A particle in a wavy disc with the harmonics 3, 4 and 6

A hard wall follows (ρ cos t, ρ sin t), with ρ = 1 + 0.05 cos 3t + 0.05 cos 4t + 0.02 cos 6t. Bound the lowest eigenvalue λ of the continuum −∇² inside.

Bounds, including those on the sums u and v, are rounded outwards (lower ones down, upper ones up). Percentages come from the printed bounds.

The area is 1.0027π, so Faber–Krahn gives λ ≥ 5.767. In polar coordinates, these two sums solve −∇²ψ = k²ψ exactly, for k = 2.4 and 2.45:

u = J₀(2.4r) − 0.02 J₁(2.4r) cos θ − 0.02 J₂(2.4r) cos 2θ + 0.29 J₃(2.4r) cos 3θ + 0.97 J₄(2.4r) cos 4θ − 0.06 J₅(2.4r) cos 5θ + 5.8 J₆(2.4r) cos 6θ − 19 J₇(2.4r) cos 7θ − 69 J₈(2.4r) cos 8θ
v = J₀(2.45r) − 0.02 J₁(2.45r) cos θ − 0.01 J₂(2.45r) cos 2θ + 0.29 J₃(2.45r) cos 3θ + 0.95 J₄(2.45r) cos 4θ + 5 J₆(2.45r) cos 6θ − 17 J₇(2.45r) cos 7θ − 56 J₈(2.45r) cos 8θ

Along the part of the wall that symmetry doesn't repeat, with each term rounded to three decimals and left out if that gives zero:

t | r | u on the wall | v on the wall
0° | 1.120 | −0.137 − 0.009 − 0.009 + 0.073 + 0.091 − 0.002 + 0.037 − 0.024 − 0.015 = 0.005 | −0.162 − 0.009 − 0.005 + 0.076 + 0.095 + 0.035 − 0.024 − 0.014 = −0.008
15° | 1.060 | −0.070 − 0.009 − 0.008 + 0.046 + 0.038 + 0.004 + 0.005 = 0.006 | −0.096 − 0.009 − 0.004 + 0.048 + 0.040 + 0.004 + 0.005 = −0.012
30° | 0.955 | 0.060 − 0.009 − 0.004 − 0.027 + 0.001 − 0.015 + 0.007 + 0.002 = 0.015 | 0.034 − 0.009 − 0.002 − 0.028 − 0.015 + 0.007 + 0.002 = −0.011
45° | 0.915 | 0.113 − 0.008 − 0.033 − 0.046 − 0.004 − 0.003 = 0.019 | 0.088 − 0.008 − 0.035 − 0.048 − 0.005 − 0.003 = −0.011
60° | 0.945 | 0.073 − 0.005 + 0.004 − 0.051 − 0.026 + 0.014 − 0.004 + 0.002 = 0.007 | 0.047 − 0.005 + 0.002 − 0.053 − 0.027 + 0.014 − 0.004 + 0.002 = −0.024
75° | 0.990 | 0.016 − 0.003 + 0.007 − 0.040 + 0.030 − 0.001 + 0.010 + 0.003 = 0.022 | −0.010 − 0.003 + 0.004 − 0.042 + 0.032 + 0.010 + 0.003 = −0.006
90° | 1.030 | −0.034 + 0.009 + 0.069 − 0.023 − 0.008 = 0.013 | −0.060 + 0.004 + 0.072 − 0.022 − 0.007 = −0.013
105° | 1.060 | −0.070 + 0.003 + 0.008 + 0.046 + 0.038 + 0.001 − 0.016 + 0.005 = 0.015 | −0.096 + 0.002 + 0.004 + 0.048 + 0.040 − 0.016 + 0.005 = −0.013
120° | 1.045 | −0.052 + 0.005 + 0.004 + 0.063 − 0.036 + 0.001 + 0.025 + 0.008 + 0.004 = 0.022 | −0.078 + 0.005 + 0.002 + 0.066 − 0.038 + 0.024 + 0.008 + 0.004 = −0.007
135° | 0.985 | 0.021 + 0.007 + 0.039 − 0.059 − 0.001 + 0.007 − 0.006 = 0.008 | −0.005 + 0.007 + 0.041 − 0.062 + 0.007 − 0.005 = −0.017
150° | 0.955 | 0.060 + 0.009 − 0.004 − 0.027 − 0.001 − 0.015 − 0.007 + 0.002 = 0.017 | 0.034 + 0.009 − 0.002 − 0.028 − 0.015 − 0.007 + 0.002 = −0.007
165° | 0.990 | 0.016 + 0.010 − 0.007 − 0.040 + 0.030 − 0.003 + 0.003 = 0.009 | −0.010 + 0.010 − 0.004 − 0.042 + 0.032 − 0.003 + 0.003 = −0.014
180° | 1.020 | −0.022 + 0.010 − 0.009 − 0.060 + 0.067 + 0.001 + 0.022 + 0.013 − 0.007 = 0.015 | −0.048 + 0.010 − 0.004 − 0.063 + 0.070 + 0.021 + 0.013 − 0.007 = −0.008

A fine grid with a bound on the second derivative proves u ≥ 0.0046 and v ≤ −0.0038 on the whole wall. As v(0) = 1, a nodal domain of v lies inside, so λ ≤ 2.45² = 6.0025. If u were negative somewhere inside, that nodal domain would have the level 2.4², and so by Faber–Krahn an area of at least 1.004π. The area 1.0027π is too small. So u is positive, and by Barta λ ≥ 2.4² = 5.76, which falls short of the first bound. Linear programs for the coefficients, which must leave a margin for the gaps in the grid, give:

highest order | lower | upper | gap/upper | time
0 | 4.61 | 6.92 | 33% | 0.1 s
1 | 4.98 | 6.65 | 25% | 0.2 s
2 | 4.99 | 6.56 | 24% | 0.3 s
4 | 5.66 | 6.11 | 7.4% | 0.3 s
7 | 5.81 | 5.97 | 2.7% | 0.5 s
11 | 5.867 | 5.912 | 0.76% | 0.7 s
17 | 5.8864 | 5.8931 | 0.11% | 1.0 s

The best lower bound, 5.8864, beats Faber–Krahn by 2.1%.